Two-sided bounds on the ionization energies of carbonyl fluoride

Carbonyl fluoride, F₂CO, is planar (yz), with C–O in that order along the twofold axis z. It has C–F = 1.32 Å, C–O = 1.17 Å and ∠FCO = 126°. Ĥ is the Coulomb Hamiltonian of 24 electrons (8 more are frozen) in 14 orbitals: 4a₁² 2b₂² 5a₁² 6a₁² 3b₂² 1b₁² 7a₁² 1a₂² 8a₁² 4b₂² 2b₁² 5b₂² of Hartree–Fock (RHF) in cc-pVDZ, and the lowest 2 of the 4 virtual combinations closest to the STO-3G space. Its rounded integrals define a finite-basis problem, not the continuum one. Energies are in eV, with totals counted from E(RHF) = −311.633 Eh. The Fock levels are 4a₁ −47.78 (77% on F), 2b₂ −45.74 (87% on F), 5a₁ −40.29 (63% on O), 6a₁ −25.85 (73% on F), 3b₂ −23.33 (70% on F), 1b₁ −21.99 (71% on F), 7a₁ −21.72 (60% on F), 1a₂ −19.54 (100% on F), 8a₁ −19.04 (55% on O), 4b₂ −18.91 (99% on F), 2b₁ −15.58 (65% on O), 5b₂ −15.04 (82% on O), 3b₁ 5.80 (61% on C) and 9a₁ 11.59 (57% on C). Percentages are uncertified weights of orbitals on sets of like atoms and, below, of vectors in excitations i → a of the RHF determinant (only the largest are listed).

ψ is the lowest of 861 ¹A₁ states (in C₂v). Bound the vertical ionization energies I₁ ≤ I₂ ≤ …, counted within each symmetry, to ²B₂, ²B₁ and ²A₁ states of F₂CO⁺ in the same orbitals, with trial spaces of up to n + 1 holes and n particles (1h, 2h1p, …) and sharp floors under higher levels. Bounds are rounded outwards. Widths are taken from the printed bounds; other table entries, intermediate steps and diagnostics use unrounded values.

As exceptions, the intervals for I + ε and comparisons between bounds come from the printed numbers. In the tables, the Ritz value θ₁ is an upper bound, and so is rounded up.

A converged Temple bound fixes ψ's energy at −1.4921. Counted from there, Ritz values θ_j are upper bounds on I_j. Let W be the Gram matrix of their residuals, with W₁₁ = σ₁². Let β_m be level m + 1, rounded down after an untimed diagonalization and proved by a Cholesky factorization, so that I_(m+1) ≥ β_m. If θ_m < β_m, the eigenvalues of the m×m matrix θ_j δ_jk − W_jk/√((β_m − θ_j)(β_m − θ_k)) are lower bounds on I₁ to I_m (Lehmann; Temple for m = 1).

²B₂ has 4810 states, beginning with 90% 5b₂ hole, 88% 4b₂ hole, 80% 3b₂ hole and 68% 4b₂ 2b₁ → 3b₁, and β₁ = 17.00, β₂ = 21.11 and β₃ = 23.62. The bare 5b₂ hole has θ = 15.039 + 1.492, and 40% of its variance is from 2h1p terms; its largest part is 19% 2b₁ 5b₂ → 3b₁. At 3h2p, θ₁ = 13.677, θ₂ = 17.129, W₁₁ = 7.361, W₂₂ = 8.279 and |W₁₂| = 0.3266. Temple gives I₁ ≥ 13.677 − 7.361/(17.00 − 13.677) ≈ 11.46. For m = 2 the diagonal is 13.677 − 7.361/7.433 = 12.69 and 17.129 − 8.279/3.981 = 15.05, and the coupling 0.3266/√(7.433×3.981) = 0.0600, so I₁ ≥ 12.68 and I₂ ≥ 15.05.
space | size | ms | θ₁ | σ₁ | I₁ ≥ (m = 1) | I₁ ≥ (m = 2) | I₁ ≥ (m = 3) | I₂ without β₁ | I₃ without β₂
1h | 4 | 55 | 16.54 | 10.6 | −225 | −159 | – | [−8.11, 20.41] | ≤ 24.83
2h1p | 74 | 55 | 14.75 | 7.82 | −12.41 | −6.91 | −69.08 | [5.76, 18.58] | [7.87, 22.87]
3h2p | 701 | 94 | 13.68 | 2.71 | 11.46 | 12.68 | 12.91 | [15.78, 17.13] | [16.99, 21.29]
4h3p | 2626 | 3000 | 13.586 | 0.821 | 13.388 | 13.496 | 13.518 | [16.80, 17.03] | [20.46, 21.14]
At 4h3p, m = 3 is 2.9 times as tight as Temple.

²B₁ has 4745 states, beginning with 90% 2b₁ hole, 83% 1b₁ hole, 65% 4b₂ 5b₂ → 3b₁ and 81% 4b₂ 5b₂ → 3b₁, and β₁ = 20.07, β₂ = 23.37 and β₃ = 23.86. The bare 2b₁ hole has θ = 15.579 + 1.492, and 39% of its variance is from 2h1p terms; its largest part is 9.0% 2b₁² → 3b₁. At 2h1p, Temple gives I₁ ≥ 15.755 − 7.870²/(20.07 − 15.755) ≈ 1.40.
space | size | ms | θ₁ | σ₁ | I₁ ≥ (m = 1) | I₁ ≥ (m = 2) | I₁ ≥ (m = 3) | I₂ without β₁
1h | 2 | 42 | 17.08 | 9.32 | −11.93 | – | – | ≤ 23.48
2h1p | 76 | 61 | 15.76 | 7.87 | 1.40 | −14.40 | – | [7.64, 21.62]
3h2p | 703 | 110 | 14.67 | 2.52 | 13.49 | 13.92 | – | [17.78, 20.21]
4h3p | 2639 | 3100 | 14.582 | 0.795 | 14.465 | 14.508 | 14.511 | [19.71, 20.10]
At 4h3p, m = 3 is 1.6 times as tight as Temple. At 2h1p, m = 2 is 2.1 times looser than Temple.

²A₁ has 4840 states, beginning with 89% 8a₁ hole, 85% 7a₁ hole, 80% 6a₁ hole and 83% 1a₂ 5b₂ → 3b₁, and β₁ = 19.49, β₂ = 23.76 and β₃ = 24.25. The bare 8a₁ hole has θ = 19.044 + 1.492, and 44% of its variance is from 2h1p terms; its largest part is 12% 7a₁ 2b₁ → 3b₁. At 3h2p, Temple gives I₁ ≥ 17.456 − 2.775²/(19.49 − 17.456) ≈ 13.67.
space | size | ms | θ₁ | σ₁ | I₁ ≥ (m = 1) | I₁ ≥ (m = 2) | I₁ ≥ (m = 3) | I₂ without β₁ | I₃ without β₂
1h | 5 | 51 | 20.54 | 10.9 | – | −208 | – | [−16.52, 23.22] | ≤ 27.35
2h1p | 79 | 52 | 18.67 | 7.95 | −57.98 | −3.58 | – | [6.25, 21.03] | ≤ 25.35
3h2p | 705 | 90 | 17.46 | 2.77 | 13.67 | 16.23 | −1.41 | [17.31, 19.64] | [17.56, 23.92]
4h3p | 2641 | 2000 | 17.37 | 0.976 | 16.91 | 17.20 | 17.21 | [19.24, 19.51] | [21.16, 23.78]
At 3h2p, m = 2 is 3.1 times as tight as Temple. At 3h2p, m = 3 is 5.0 times looser than Temple.

The best bounds, including those from β, compare with Koopmans' theorem (ε is the Fock level, as rounded) as follows, for the distinct tabulated levels enclosed to within 2 eV:
state | largest part | I | width/I | Koopmans' −ε | I + ε
1 ²B₂ | 90% 5b₂ hole | [13.518, 13.586] | 0.50% | 15.04 | [−1.522, −1.454]
1 ²B₁ | 90% 2b₁ hole | [14.511, 14.582] | 0.49% | 15.58 | [−1.069, −0.998]
2 ²B₂ | 88% 4b₂ hole | [17.00, 17.03] | 0.18% | 18.91 | [−1.91, −1.88]
1 ²A₁ | 89% 8a₁ hole | [17.21, 17.37] | 0.93% | 19.04 | [−1.83, −1.67]
2 ²A₁ | 85% 7a₁ hole | [19.49, 19.51] | 0.10% | 21.72 | [−2.23, −2.21]
2 ²B₁ | 83% 1b₁ hole | [20.07, 20.10] | 0.15% | 21.99 | [−1.92, −1.89]
3 ²B₂ | 80% 3b₂ hole | [21.11, 21.14] | 0.14% | 23.33 | [−2.22, −2.19]
3 ²A₁ | 80% 6a₁ hole | [23.76, 23.78] | 0.084% | 25.85 | [−2.09, −2.07]